# A lower bound for every wave function made of electron pairs in fixed orbitals: one C–N σ bond and one N–H σ bond of oxamide with the three bonds at N5 each 8° out of plane

Oxamide (C₂H₄N₂O₂, SMILES NC(=O)C(N)=O, with its heavy atoms numbered from the left), with the three bonds at N5 each 8° out of plane. Bond lengths in Å: C4–N5 1.34; N5–H10 1.01. We keep 4 electrons in 4 delocalized RHF/6-31G orbitals, named by their main parts, and freeze the other 42. Filled in the mean field: 1 = σ(C4–N5) + σ(N5–H10), 2 = σ(C4–N5) − σ(N5–H10). Empty: 3 = σ*(N5–H10), 4 = σ*(C4–N5). Only h_pp and the Coulomb and exchange integrals are kept, as no others matter below.

H = Σ h_pq E_pq + ½ Σ (pq|rs) (E_pq E_rs − δ_qr E_ps), where E_pq = a†_p↑ a_q↑ + a†_p↓ a_q↓. It is defined by these rounded integrals, in millihartree, with h_pq = h_qp and (pq|rs) = (qp|rs) = (rs|pq). Any others are zero.
h11 = −2912, h22 = −2450, h33 = −1495, h44 = −1429
(11|11) = 723, (11|22) = 595, (11|33) = 543, (11|44) = 635, (22|22) = 629, (22|33) = 584, (22|44) = 545, (33|33) = 639, (33|44) = 458, (44|44) = 670
(12|12) = 130, (13|13) = 78, (14|14) = 96, (23|23) = 113, (24|24) = 91, (34|34) = 46

Proved bounds are rounded outwards, the gaps between them come from the printed numbers, and a number after “at most” is rounded up. Means, estimates and other approximate numbers below are rounded one at a time, so a list of them can miss its exact total in the last digit, and one that shows as zero may just be small.

Let E be the lowest energy of 4 electrons among states in which each of these orbitals is either empty or doubly occupied (seniority zero). They include perfect pairing, the antisymmetrized geminal power and pair coupled cluster in these orbitals, so a lower bound on E limits the expectation value of H in any of those wave functions.

## Pairs as hard-core bosons

Let b_p = a_p↓ a_p↑ and N_p = b_p†b_p, which is 0 or 1. The b of different orbitals commute, and b_p b_p† = 1 − N_p. On these states
H = Σ_p (2 h_pp + (pp|pp)) N_p + Σ_{p<q} (4 (pp|qq) − 2 K_pq) N_p N_q + Σ_{p<q} K_pq (b_p†b_q + b_q†b_p),
with K_pq = (pq|pq). Count departures from the mean-field state Φ by x_i = 1 − N_i for its filled orbitals and x_a = N_a for its empty ones. Then the first two sums are
D = −7252 + 2981 x1 + 2151 x2 + 1775 x3 + 2158 x4 + 2120 x1x2 − 2016 x1x3 − 2348 x1x4 − 2110 x2x3 − 1998 x2x4 + 1740 x3x4

## A trial state

Moving a pair from i to a raises D by some Δ. If that were the only excitation, it would have the amplitude −t, with t = K/(Δ/2 + √(Δ²/4 + K²)), and would lower the energy by K t. These are the main ones.

| i → a | K | Δ | t | K t |
| --- | --- | --- | --- | --- |
| 1 → 3 | 78 | 2740 | 0.028 | 2.2 |
| 1 → 4 | 96 | 2791 | 0.034 | 3.3 |
| 2 → 3 | 113 | 1816 | 0.062 | 7.0 |
| 2 → 4 | 91 | 2311 | 0.0393 | 3.6 |

Tuning the amplitudes numerically for the lowest energy gives
ψ = exp(−0.03 b3†b1 − 0.03 b4†b1 − 0.06 b3†b2 − 0.04 b4†b2) Φ.
Summing exactly over its 6 configurations gives ⟨x⟩ ≈ (0.002, 0.005, 0.004, 0.002). D has the mean −7236.85 and the hops −30.07, both rounded up, so E ≤ −7266.9.

## A nearly linear bound on D

The squares will need a positive multiple of each x, so first get rid of most of D's products. They are large, but they are nearly those of the square of the total charge. With y_i = −x_i and y_a = x_a, the sum Σ y is zero, so we may subtract (Σ λ_p y_p)(Σ y). That takes λ_p + λ_q from the coefficient of each y_p y_q, and λ_p from that of x_p, as x² = x. If every y_p y_q had the same coefficient, taking each λ to be half of it would remove them all. In general we tune the λ numerically for the best final bound, together with the bounds on the products that remain. That tuning allows the square of any combination of the b, or of the b†, and not only the simpler squares in the next section. Tuning the λ, with general squares and nothing rounded, reaches a lower bound of about −7267.7 (computed, not proved). With
λ = (1202, 1072, 814, 926),
D = −7252 + 1779 x1 + 1079 x2 + 961 x3 + 1232 x4 − 154 x1x2 − 220 x1x4 − 224 x2x3
Drop the positive products. Bound each negative one by its own x, using x_p (1 − x_q) ≥ 0:
−154 x1x2 ≥ −154 x1, −220 x1x4 ≥ −220 x1, −224 x2x3 ≥ −224 x3
That leaves
D ≥ −7252 + 1405 x1 + 1079 x2 + 737 x3 + 1232 x4

## Squares that vanish to first order

To first order in its amplitudes, a state like ψ is annihilated by B_i = b_i† + Σ_a t_ia b_a† and by B_a = b_a + Σ_i t_ia b_i. Subtract Σ z_p B_p†B_p from H. That removes the hop between i and a exactly if t_ia = K_ia/(z_i + z_a). The squares of the B also contain z_p x_p + r_p (1 − x_p), where r_p = Σ_q z_q t_pq², which we round up, and the r are what lowers the bound. A hop c between two filled or two empty orbitals becomes a square when |c| (x_p + x_q) is added, so that is taken from the x too. The z should be as large as all this allows. Subtracting μ Σ y trades the filled orbitals' coefficients against the empty ones'. The numerically tuned value μ = −129 leaves room for
z = (1153, 830, 829, 1322)
B1 = b1† + (78/1982) b3† + (96/2475) b4†
B2 = b2† + (113/1659) b3† + (91/2152) b4†
B3 = b3 + (78/1982) b1 + (113/1659) b2
B4 = b4 + (96/2475) b1 + (91/2152) b2

The squares' cross terms also change the hops between two filled or two empty orbitals, to c = K_pq − Σ_s z_s t_ps t_qs. The table below adds up their unrounded sizes for each orbital, and rounds up. The c are about
125.6 for 1–2, 41.8 for 3–4

| orbital | coefficient of x, with μ | z | r | sizes of its leftover hops | what is left |
| --- | --- | --- | --- | --- | --- |
| 1 | 1276 | 1153 | 3.28 | 125.7 | 0.58 |
| 2 | 950 | 830 | 6.21 | 125.7 | 0.51 |
| 3 | 866 | 829 | 5.64 | 41.9 | 0.74 |
| 4 | 1361 | 1322 | 3.22 | 41.9 | 0.32 |

No leftover is negative. Hence E ≥ −7252 − 3.28 − 6.21 − 5.64 − 3.22 = −7270.35.

The lower bound is at most 3.5 below the upper bound. Evaluating each nonnegative part in ψ shows where that slack lies.

| part | slack |
| --- | --- |
| the squares for the filled orbitals | 0.3 |
| the squares for the empty orbitals | 0.3 |
| the squares for the leftover hops | 2.2 |
| the products that were dropped or bounded | 0.7 |
| the leftover terms in x, and rounding | 0.0 |

## Putting the other hops to work

A hop K between two filled or two empty orbitals was paid for by the plain square of b_p + b_q or its adjoint, which doesn't vanish on ψ. Use the square of B_p + B_q instead. It pays for part of the main hops as well, and should win back up to about K Σ_s (t_ps + t_qs)².

| hop | K | estimated gain |
| --- | --- | --- |
| 1–2 | 130 | 2.4 |
| 3–4 | 46 | 0.8 |

Do this for 1–2 and 3–4. So subtract Σ Z_pq B_p†B_q, where the matrix Z has z on its diagonal and these K off it, and is positive definite. The amplitudes must now solve Σ_j Z_ij t_ja + Σ_b t_ib Z_ba = K_ia, and r_p = Σ t_pq Z_qs t_sp. With μ = −171, take
z = (1232, 909, 909, 1402)
B1 = b1† + 0.0321 b3† + 0.0341 b4†
B2 = b2† + 0.0589 b3† + 0.0363 b4†
B3 = b3 + 0.0321 b1 + 0.0589 b2
B4 = b4 + 0.0341 b1 + 0.0363 b2

The squares' cross terms also change the hops between two filled or two empty orbitals, to c = K_pq − Z_pq − Σ t_ps Z_su t_uq. The table below adds up their unrounded sizes for each orbital, and rounds up. The c are about
−3.6 for 1–2, −3.7 for 3–4

| orbital | coefficient of x, with μ | z | r | sizes of its leftover hops | what is left |
| --- | --- | --- | --- | --- | --- |
| 1 | 1234 | 1232 | 2.67 | 3.7 | 0.97 |
| 2 | 908 | 909 | 5.2 | 3.7 | 0.5 |
| 3 | 908 | 909 | 4.92 | 3.8 | 0.12 |
| 4 | 1403 | 1402 | 2.96 | 3.8 | 0.16 |

No leftover is negative. Rounding the amplitudes leaves hops between filled and empty orbitals whose sizes add up to at most 0.18. Hence E ≥ −7252 − 2.67 − 5.2 − 4.92 − 2.96 − 0.18 = −7267.93.

The lower bound is at most 1.1 below the upper bound. Evaluating each nonnegative part in ψ shows where that slack lies.

| part | slack |
| --- | --- |
| the squares for the filled orbitals | 0.1 |
| the squares for the empty orbitals | 0.1 |
| the squares for the leftover hops | 0.0 |
| the products that were dropped or bounded | 0.7 |
| the leftover terms in x, and rounding | 0.2 |

## Result

So, rounding outwards, −7268.0 ≤ E ≤ −7266.9 is proved for this Hamiltonian. The window is 1.1 millihartree wide, against the 14.9 by which the upper bound lies below the mean-field determinant. Diagonalizing in floating point gives E ≈ −7267.0, which isn't part of the proof.

# The same method for one C–N σ bond and one N–H σ bond of oxamide with the three bonds at N5 each 24° out of plane

Oxamide (C₂H₄N₂O₂, SMILES NC(=O)C(N)=O, with its heavy atoms numbered from the left), with the three bonds at N5 each 24° out of plane. Bond lengths in Å: C4–N5 1.34; N5–H10 1.01. We keep 4 electrons in 4 delocalized RHF/6-31G orbitals, named by their main parts, and freeze the other 42. Filled in the mean field: 1 = σ(C4–N5) + σ(N5–H10), 2 = σ(C4–N5) − σ(N5–H10). Empty: 3 = σ*(N5–H10), 4 = σ*(C4–N5). Only h_pp and the Coulomb and exchange integrals are kept, as no others matter below.

H = Σ h_pq E_pq + ½ Σ (pq|rs) (E_pq E_rs − δ_qr E_ps), where E_pq = a†_p↑ a_q↑ + a†_p↓ a_q↓. It is defined by these rounded integrals, in millihartree, with h_pq = h_qp and (pq|rs) = (qp|rs) = (rs|pq). Any others are zero.
h11 = −2942, h22 = −2427, h33 = −1514, h44 = −1475
(11|11) = 739, (11|22) = 595, (11|33) = 542, (11|44) = 651, (22|22) = 620, (22|33) = 590, (22|44) = 537, (33|33) = 660, (33|44) = 447, (44|44) = 683
(12|12) = 122, (13|13) = 64, (14|14) = 115, (23|23) = 127, (24|24) = 74, (34|34) = 21

Let E be the lowest energy of 4 electrons among states in which each of these orbitals is either empty or doubly occupied (seniority zero).

## Pairs as hard-core bosons

On these states
H = Σ_p (2 h_pp + (pp|pp)) N_p + Σ_{p<q} (4 (pp|qq) − 2 K_pq) N_p N_q + Σ_{p<q} K_pq (b_p†b_q + b_q†b_p),
with K_pq = (pq|pq). Count departures from the mean-field state Φ by x_i = 1 − N_i for its filled orbitals and x_a = N_a for its empty ones. Then the first two sums are
D = −7243 + 3009 x1 + 2098 x2 + 1778 x3 + 2107 x4 + 2136 x1x2 − 2040 x1x3 − 2374 x1x4 − 2106 x2x3 − 2000 x2x4 + 1746 x3x4

## A trial state

| i → a | K | Δ | t | K t |
| --- | --- | --- | --- | --- |
| 1 → 3 | 64 | 2747 | 0.023 | 1.5 |
| 1 → 4 | 115 | 2742 | 0.042 | 4.8 |
| 2 → 3 | 127 | 1770 | 0.0714 | 9.1 |
| 2 → 4 | 74 | 2205 | 0.034 | 2.5 |

Tuning the amplitudes numerically for the lowest energy gives
ψ = exp(−0.02 b3†b1 − 0.04 b4†b1 − 0.07 b3†b2 − 0.03 b4†b2) Φ.
Summing exactly over its 6 configurations gives ⟨x⟩ ≈ (0.002, 0.006, 0.005, 0.002). D has the mean −7226.93 and the hops −33.07, both rounded up, so E ≤ −7260.0.

## A nearly linear bound on D

With y_i = −x_i and y_a = x_a, the sum Σ y is zero, so we may subtract (Σ λ_p y_p)(Σ y). Tuning the λ, with general squares and nothing rounded, reaches a lower bound of about −7260.6 (computed, not proved). With
λ = (1226, 1068, 814, 932),
D = −7243 + 1783 x1 + 1030 x2 + 964 x3 + 1175 x4 − 158 x1x2 − 216 x1x4 − 224 x2x3
Drop the positive products. Bound each negative one by its own x, using x_p (1 − x_q) ≥ 0:
−158 x1x2 ≥ −158 x1, −216 x1x4 ≥ −216 x1, −224 x2x3 ≥ −224 x3
That leaves
D ≥ −7243 + 1409 x1 + 1030 x2 + 740 x3 + 1175 x4

## Squares that vanish to first order

Subtract Σ z_p B_p†B_p from H. That removes the hop between i and a exactly if t_ia = K_ia/(z_i + z_a). The numerically tuned value μ = −95 leaves room for
z = (1199, 823, 823, 1256)
B1 = b1† + (64/2022) b3† + (115/2455) b4†
B2 = b2† + (127/1646) b3† + (74/2079) b4†
B3 = b3 + (64/2022) b1 + (127/1646) b2
B4 = b4 + (115/2455) b1 + (74/2079) b2

The squares' cross terms also change the hops between two filled or two empty orbitals, to c = K_pq − Σ_s z_s t_ps t_qs. The table below adds up their unrounded sizes for each orbital, and rounds up. The c are about
117.9 for 1–2, 17.0 for 3–4

| orbital | coefficient of x, with μ | z | r | sizes of its leftover hops | what is left |
| --- | --- | --- | --- | --- | --- |
| 1 | 1314 | 1199 | 3.59 | 117.9 | 0.69 |
| 2 | 935 | 823 | 6.5 | 117.9 | 0.6 |
| 3 | 835 | 823 | 6.11 | 17 | 1.11 |
| 4 | 1270 | 1256 | 3.68 | 17 | 0.68 |

No leftover is negative. Hence E ≥ −7243 − 3.59 − 6.5 − 6.11 − 3.68 = −7262.88.

The lower bound is at most 2.9 below the upper bound.

| part | slack |
| --- | --- |
| the squares for the filled orbitals | 0.3 |
| the squares for the empty orbitals | 0.3 |
| the squares for the leftover hops | 1.8 |
| the products that were dropped or bounded | 0.5 |
| the leftover terms in x, and rounding | 0.0 |

## Putting the other hops to work

A hop K between two filled or two empty orbitals was paid for by the plain square of b_p + b_q or its adjoint, which doesn't vanish on ψ. Use the square of B_p + B_q instead.

| hop | K | estimated gain |
| --- | --- | --- |
| 1–2 | 122 | 2.3 |
| 3–4 | 21 | 0.4 |

Do this for 1–2 and 3–4. So subtract Σ Z_pq B_p†B_q, where the matrix Z has z on its diagonal and these K off it, and is positive definite. The amplitudes must now solve Σ_j Z_ij t_ja + Σ_b t_ib Z_ba = K_ia, and r_p = Σ t_pq Z_qs t_sp. With μ = −145, take
z = (1263, 887, 886, 1319)
B1 = b1† + 0.0254 b3† + 0.0429 b4†
B2 = b2† + 0.0695 b3† + 0.0305 b4†
B3 = b3 + 0.0254 b1 + 0.0695 b2
B4 = b4 + 0.0429 b1 + 0.0305 b2

The squares' cross terms also change the hops between two filled or two empty orbitals, to c = K_pq − Z_pq − Σ t_ps Z_su t_uq. The table below adds up their unrounded sizes for each orbital, and rounds up. The c are about
−3.4 for 1–2, −3.7 for 3–4

| orbital | coefficient of x, with μ | z | r | sizes of its leftover hops | what is left |
| --- | --- | --- | --- | --- | --- |
| 1 | 1264 | 1263 | 3.05 | 3.4 | 0.65 |
| 2 | 885 | 887 | 5.6 | 3.4 | 0.2 |
| 3 | 885 | 886 | 5.54 | 3.8 | 0.74 |
| 4 | 1320 | 1319 | 3.47 | 3.8 | 0.67 |

No leftover is negative. Rounding the amplitudes leaves hops between filled and empty orbitals whose sizes add up to at most 0.12. Hence E ≥ −7243 − 3.05 − 5.6 − 5.54 − 3.47 − 0.12 = −7260.78.

The lower bound is at most 0.8 below the upper bound.

| part | slack |
| --- | --- |
| the squares for the filled orbitals | 0.1 |
| the squares for the empty orbitals | 0.1 |
| the squares for the leftover hops | 0.0 |
| the products that were dropped or bounded | 0.5 |
| the leftover terms in x, and rounding | 0.1 |

## Result

So, rounding outwards, −7260.8 ≤ E ≤ −7260.0 is proved for this Hamiltonian. The window is 0.8 millihartree wide, against the 17 by which the upper bound lies below the mean-field determinant. Diagonalizing in floating point gives E ≈ −7260.0, which isn't part of the proof.

# The same method for one C–N σ bond and one N–H σ bond of oxamide with the three bonds at N5 each 40° out of plane

Oxamide (C₂H₄N₂O₂, SMILES NC(=O)C(N)=O, with its heavy atoms numbered from the left), with the three bonds at N5 each 40° out of plane. Bond lengths in Å: C4–N5 1.34; N5–H10 1.01. We keep 4 electrons in 4 delocalized RHF/6-31G orbitals, named by their main parts, and freeze the other 42. Filled in the mean field: 1 = σ(C4–N5) + σ(N5–H10), 2 = σ(C4–N5) − σ(N5–H10). Empty: 3 = σ*(N5–H10), 4 = σ*(C4–N5). Only h_pp and the Coulomb and exchange integrals are kept, as no others matter below.

H = Σ h_pq E_pq + ½ Σ (pq|rs) (E_pq E_rs − δ_qr E_ps), where E_pq = a†_p↑ a_q↑ + a†_p↓ a_q↓. It is defined by these rounded integrals, in millihartree, with h_pq = h_qp and (pq|rs) = (qp|rs) = (rs|pq). Any others are zero.
h11 = −3002, h22 = −2385, h33 = −1557, h44 = −1532
(11|11) = 750, (11|22) = 596, (11|33) = 555, (11|44) = 659, (22|22) = 600, (22|33) = 581, (22|44) = 538, (33|33) = 655, (33|44) = 464, (44|44) = 675
(12|12) = 112, (13|13) = 57, (14|14) = 129, (23|23) = 137, (24|24) = 60, (34|34) = 20

Let E be the lowest energy of 4 electrons among states in which each of these orbitals is either empty or doubly occupied (seniority zero).

## Pairs as hard-core bosons

On these states
H = Σ_p (2 h_pp + (pp|pp)) N_p + Σ_{p<q} (4 (pp|qq) − 2 K_pq) N_p N_q + Σ_{p<q} K_pq (b_p†b_q + b_q†b_p),
with K_pq = (pq|pq). Count departures from the mean-field state Φ by x_i = 1 − N_i for its filled orbitals and x_a = N_a for its empty ones. Then the first two sums are
D = −7264 + 3094 x1 + 2010 x2 + 1697 x3 + 2021 x4 + 2160 x1x2 − 2106 x1x3 − 2378 x1x4 − 2050 x2x3 − 2032 x2x4 + 1816 x3x4

## A trial state

| i → a | K | Δ | t | K t |
| --- | --- | --- | --- | --- |
| 1 → 3 | 57 | 2685 | 0.021 | 1.2 |
| 1 → 4 | 129 | 2737 | 0.047 | 6.1 |
| 2 → 3 | 137 | 1657 | 0.08212 | 11.3 |
| 2 → 4 | 60 | 1999 | 0.030 | 1.8 |

Tuning the amplitudes numerically for the lowest energy gives
ψ = exp(−0.02 b3†b1 − 0.05 b4†b1 − 0.08 b3†b2 − 0.03 b4†b2) Φ.
Summing exactly over its 6 configurations gives ⟨x⟩ ≈ (0.003, 0.007, 0.007, 0.003). D has the mean −7243.79 and the hops −39.64, both rounded up, so E ≤ −7283.4.

## A nearly linear bound on D

With y_i = −x_i and y_a = x_a, the sum Σ y is zero, so we may subtract (Σ λ_p y_p)(Σ y). Tuning the λ, with general squares and nothing rounded, reaches a lower bound of about −7284.1 (computed, not proved). With
λ = (1262, 1060, 844, 972),
D = −7264 + 1832 x1 + 950 x2 + 853 x3 + 1049 x4 − 162 x1x2 − 144 x1x4 − 146 x2x3
Drop the positive products. Bound each negative one by its own x, using x_p (1 − x_q) ≥ 0:
−162 x1x2 ≥ −162 x1, −144 x1x4 ≥ −144 x1, −146 x2x3 ≥ −146 x3
That leaves
D ≥ −7264 + 1526 x1 + 950 x2 + 707 x3 + 1049 x4

## Squares that vanish to first order

Subtract Σ z_p B_p†B_p from H. That removes the hop between i and a exactly if t_ia = K_ia/(z_i + z_a). The numerically tuned value μ = −75 leaves room for
z = (1346, 773, 772, 1112)
B1 = b1† + (57/2118) b3† + (129/2458) b4†
B2 = b2† + (137/1545) b3† + (60/1885) b4†
B3 = b3 + (57/2118) b1 + (137/1545) b2
B4 = b4 + (129/2458) b1 + (60/1885) b2

The squares' cross terms also change the hops between two filled or two empty orbitals, to c = K_pq − Σ_s z_s t_ps t_qs. The table below adds up their unrounded sizes for each orbital, and rounds up. The c are about
108.3 for 1–2, 15.9 for 3–4

| orbital | coefficient of x, with μ | z | r | sizes of its leftover hops | what is left |
| --- | --- | --- | --- | --- | --- |
| 1 | 1451 | 1346 | 3.63 | 108.4 | 0.23 |
| 2 | 875 | 773 | 7.2 | 108.4 | 0.8 |
| 3 | 782 | 772 | 7.06 | 16 | 1.06 |
| 4 | 1124 | 1112 | 4.5 | 16 | 0.5 |

No leftover is negative. Hence E ≥ −7264 − 3.63 − 7.2 − 7.06 − 4.5 = −7286.39.

The lower bound is at most 3.0 below the upper bound.

| part | slack |
| --- | --- |
| the squares for the filled orbitals | 0.2 |
| the squares for the empty orbitals | 0.1 |
| the squares for the leftover hops | 2.0 |
| the products that were dropped or bounded | 0.6 |
| the leftover terms in x, and rounding | 0.0 |
| rounding of the total and of the rows above | 0.1 |

## Putting the other hops to work

A hop K between two filled or two empty orbitals was paid for by the plain square of b_p + b_q or its adjoint, which doesn't vanish on ψ. Use the square of B_p + B_q instead.

| hop | K | estimated gain |
| --- | --- | --- |
| 1–2 | 112 | 2.3 |
| 3–4 | 20 | 0.4 |

Do this for 1–2 and 3–4. So subtract Σ Z_pq B_p†B_q, where the matrix Z has z on its diagonal and these K off it, and is positive definite. The amplitudes must now solve Σ_j Z_ij t_ja + Σ_b t_ib Z_ba = K_ia, and r_p = Σ t_pq Z_qs t_sp. With μ = −121, take
z = (1404, 832, 830, 1170)
B1 = b1† + 0.021 b3† + 0.0488 b4†
B2 = b2† + 0.0807 b3† + 0.0264 b4†
B3 = b3 + 0.021 b1 + 0.0807 b2
B4 = b4 + 0.0488 b1 + 0.0264 b2

The squares' cross terms also change the hops between two filled or two empty orbitals, to c = K_pq − Z_pq − Σ t_ps Z_su t_uq. The table below adds up their unrounded sizes for each orbital, and rounds up. The c are about
−3.0 for 1–2, −3.7 for 3–4

| orbital | coefficient of x, with μ | z | r | sizes of its leftover hops | what is left |
| --- | --- | --- | --- | --- | --- |
| 1 | 1405 | 1404 | 3.2 | 3.1 | 1.1 |
| 2 | 829 | 832 | 6.31 | 3.1 | 0.21 |
| 3 | 828 | 830 | 6.42 | 3.8 | 0.62 |
| 4 | 1170 | 1170 | 4.22 | 3.8 | 0.42 |

No leftover is negative. Rounding the amplitudes leaves hops between filled and empty orbitals whose sizes add up to at most 0.16. Hence E ≥ −7264 − 3.2 − 6.31 − 6.42 − 4.22 − 0.16 = −7284.31.

The lower bound is at most 1.0 below the upper bound.

| part | slack |
| --- | --- |
| the squares for the filled orbitals | 0.0 |
| the squares for the empty orbitals | 0.0 |
| the squares for the leftover hops | 0.0 |
| the products that were dropped or bounded | 0.6 |
| the leftover terms in x, and rounding | 0.2 |
| rounding of the total and of the rows above | 0.2 |

## Result

So, rounding outwards, −7284.4 ≤ E ≤ −7283.4 is proved for this Hamiltonian. The window is 1.0 millihartree wide, against the 19.4 by which the upper bound lies below the mean-field determinant. Diagonalizing in floating point gives E ≈ −7283.5, which isn't part of the proof.